Shooting with a truncated series for a quadratic-plus-quartic potential in two dimensions

(a) A particle in two dimensions has H = −∇² + V with V = r⁴/20 + r²/2 (ħ²/2m = 1). E₀ is its lowest energy with angular momentum ℓ = 2. Enclose E₀ with a few terms of a Taylor series.
(b) As in (a), with ℓ = 3.

(a) Writing ψ = r²e^(2iθ)f(r) makes f a radial function in 6 dimensions, with ∇²f = f″ + 5f′/r and weight r⁵.

Solve (H − E)Pφ = 0 by a series P = Σcₙrⁿ with c₀ = 1, and cut it off, leaving (H − E)Pφ = Rφ. If P > 0 and R ≥ 0, Barta's inequality gives E₀ ≥ E. If R ≤ 0 up to a first zero of P, then Pφ cut off there is a trial state, and E₀ ≤ E.

With E = 24/5 and φ = e^(−r²/2), n(n + 4)cₙ = (2n − 14/5)cₙ₋₂ − (1/2)cₙ₋₄ + (1/20)cₙ₋₆. So c₂ = (6/5)/12 = 1/10 and c₄ = (13/25 − 1/2)/32 = 1/1600. Stopping there,
  P = r⁴/1600 + r²/10 + 1 > 0
  R = r⁸/32000 + 3r⁶/640 + 23r⁴/4000 ≥ 0
so E₀ ≥ 24/5 = 4.8.

With E = 21/4 and φ = e^(−r²/2), n(n + 4)cₙ = (2n − 13/4)cₙ₋₂ − (1/2)cₙ₋₄ + (1/20)cₙ₋₆. So c₂ = (3/4)/12 = 1/16 and c₄ = (19/64 − 1/2)/32 = −13/2048. Stopping there,
  P(6) = 1 + 9/4 − 1053/128 < 0
  −R = 13r⁸/40960 − 129r⁶/20480 + 1507r⁴/40960 = (13/40960)r⁴(r² − 129/13)² + 295r⁴/53248 ≥ 0 up to r = 6
so E₀ ≤ 21/4 = 5.25.

So 4.80 ≤ E₀ ≤ 5.25, a gap of 8.8% of the height above the bottom of the well. Numerically (uncertified) E₀ ≈ 5.086. On the same scale the lower bound misses it by 5.6%, and the upper by 3.2%.

(b) Writing ψ = r³e^(3iθ)f(r) makes f a radial function in 8 dimensions, with ∇²f = f″ + 7f′/r and weight r⁷.

With E = 13/2 and φ = e^(−r²/4), n(n + 6)cₙ = (n − 9/2)cₙ₋₂ + (1/4)cₙ₋₄ + (1/20)cₙ₋₆. So c₂ = (−5/2)/16 = −5/32 and c₄ = (5/64 + 1/4)/40 = 21/2560. Stopping there,
  P = 21r⁴/2560 − 5r²/32 + 1 = (21/2560)(r² − 200/21)² + 43/168 > 0
  R = 21r⁸/51200 − 59r⁶/10240 + 119r⁴/5120 = (21/51200)r⁴(r² − 295/42)² + 2587r⁴/860160 ≥ 0
so E₀ ≥ 13/2 = 6.5.

With E = 36/5 and φ = e^(−r²/2), n(n + 6)cₙ = (2n − 16/5)cₙ₋₂ − (1/2)cₙ₋₄ + (1/20)cₙ₋₆. So c₂ = (4/5)/16 = 1/20 and c₄ = (6/25 − 1/2)/40 = −13/2000. Stopping there,
  P(5) = 1 + 5/4 − 65/16 < 0
  −R = 13r⁸/40000 − 23r⁶/4000 + 161r⁴/5000 = (13/40000)r⁴(r² − 115/13)² + 3519r⁴/520000 ≥ 0 up to r = 5
so E₀ ≤ 36/5 = 7.2.

So 6.50 ≤ E₀ ≤ 7.20, a gap of 10% of the height above the bottom of the well. Numerically (uncertified) E₀ ≈ 6.989. On the same scale the lower bound misses it by 7.0%, and the upper by 3.0%.